Certifying the spin gap of a 3×3 torus in the extended Hubbard model

The nine sites have one orbital each, and the 18 bonds are 1–2–3, 4–5–6, 7–8–9, 1–3, 1–4, 1–7, 2–5, 2–8, 3–6, 3–9, 4–6, 4–7, 5–8, 6–9 and 7–9. The Hamiltonian is H = −t Σ hᵢⱼ + U Σ nᵢ↑nᵢ↓ + V Σ (nᵢ − 1)(nⱼ − 1), where hᵢⱼ = Σσ (c†ᵢσ cⱼσ + h.c.) hops along a bond. Here t = 1, U = 8 and V = 2 on the bonds, so energies are in units of t.

For nine electrons in this finite lattice model, E(S) is the lowest energy with total spin S. Which spin lies lowest, and by how much?

Bounds are rounded outwards (lower ones down, upper ones up, after a tiny safety margin that can shift even round values). Gaps and percentages come from the rounded numbers.

The one-electron levels are −4, −1 (four times) and 2 (four times), so nine free electrons leave an open shell, with seven in the four orbitals at −1. The odd ring on sites 7, 8 and 9 puts the graph outside Lieb's theorem. The table has the first four of the five possible spins.

S | multiplets | free electrons | E(S) ≤ (numerical eigenvector)
1/2 | 8,820 | −15.00 | −5.346
3/2 | 5,760 | −12.00 | −4.545
5/2 | 1,215 | −9.00 | −3.665
7/2 | 80 | −6.00 | −1.956

The trial states suggest Δ = E(3/2) − E(1/2) ≈ 0.801, but a positive lower bound on Δ needs a lower bound on E(3/2) above −5.346. We minimize ⟨H⟩ over moments for which ⟨A†B⟩ is a positive semidefinite matrix, and verify the dual solution in interval arithmetic. The sector enters as ⟨A†Z⟩ = 0 for Z = Σnᵢ − 9 and the total Sᶻ − S and S⁺, which annihilate a multiplet's top state. Moments are averaged over the 72 permutations of the sites that preserve H. Rung 0 draws A and B from 1, cᵢσ, nᵢ, nᵢ↑nᵢ↓, cᵢ↑cᵢ↓ and the spins Sᵢ, and each later rung adds a family, all together with adjoints, spin-rotated images and i ↔ j.

rung | added | moments | seconds | E(1/2) ≥ | E(3/2) ≥ | Δ ≥ | Δ ≤
0 | – | 23 and 23 | 0.07 | −15.001 | −12.001 | −6.655 | 10.456
1 | nᵢ↓cᵢ↑ on the 9 sites | 31 and 31 | 0.08 | −9.451 | −8.116 | −2.770 | 4.906
2 | c†c and cc on all 36 pairs (the D, Q and G conditions) | 123 and 123 | 0.9 | −7.081 | −5.711 | −0.365 | 2.536
3 | Sᶻᵢcⱼ↑ + S⁻ᵢcⱼ↓ on the 18 bonds | 154 and 154 | 1.2 | −6.772 | −5.569 | −0.223 | 2.227
4 | nᵢcⱼ↑ on the 18 bonds | 209 and 209 | 2.0 | −6.525 | −5.443 | −0.097 | 1.980
5 | c†ⱼ↓cᵢ↑cᵢ↓ on the 18 bonds | 283 and 283 | 3.2 | −6.468 | −5.425 | −0.079 | 1.923
6 | Sᶻᵢcₖ↑ + S⁻ᵢcₖ↓ on the 18 pairs i, k two bonds apart | 376 and 376 | 7.6 | −6.035 | −5.309 | 0.037 | 1.490

Rung 6 is the first to prove Δ > 0, and the last bracket is 181% as wide as the expected gap. For the other spins, rung 2 without the condition on S⁺ gives E(S) ≥ −4.002 for all S ≥ 5/2. So the ground state is a doublet, and these bounds put every other spin at least 0.037 higher. The differences of each rung's two lower bounds, 1.335, 1.370, 1.203, 1.082, 1.043 and 0.726 from rung 1 on, are only estimates. At rung 6, a rotation-invariant mixture with only ⟨S²⟩ ≥ 15/4 has 177 moments and gives E(3/2) ≥ −5.740, a loss of 0.431. Keeping Sᶻ = 3/2 but dropping the condition on S⁺ gives −5.314, a loss of 0.005.

Some uncertified moments at rung 6, beside the symmetry-averaged trial states', are:

moment | S = 1/2, optimum | S = 1/2, trial | S = 3/2, optimum | S = 3/2, trial
⟨Sᶻ₁⟩ | 0.056 | 0.056 | 0.167 | 0.167
⟨h₁₂⟩ | 0.599 | 0.585 | 0.508 | 0.456
electrons per orbital at −4.000 | 1.860 | 1.837 | 1.821 | 1.786
electrons per orbital at −1.000 | 1.469 | 1.459 | 1.352 | 1.291
electrons per orbital at 2.000 | 0.316 | 0.332 | 0.443 | 0.513

For other values of V the first rungs give these lower bounds on Δ.

V | E(1/2) ≤ | E(3/2) ≤ | difference | rung 1 | rung 2 | rung 3 | rung 4 | rung 5 | rung 6
0 | −4.144 | −3.647 | 0.497 | −1.466 | −0.549 | −0.228 | −0.207 | −0.182 | −0.022
1 | −4.660 | −4.049 | 0.611 | −2.052 | −0.478 | −0.228 | −0.164 | −0.143 | 0.012
4 | −8.353 | −6.453 | 1.900 | −3.648 | 0.686 | 0.686 | 0.787 | 0.803 | 0.804
8 | −26.589 | −26.489 | 0.100 | −8.519 | −2.394 | −2.394 | −2.105 | −2.010 | −1.941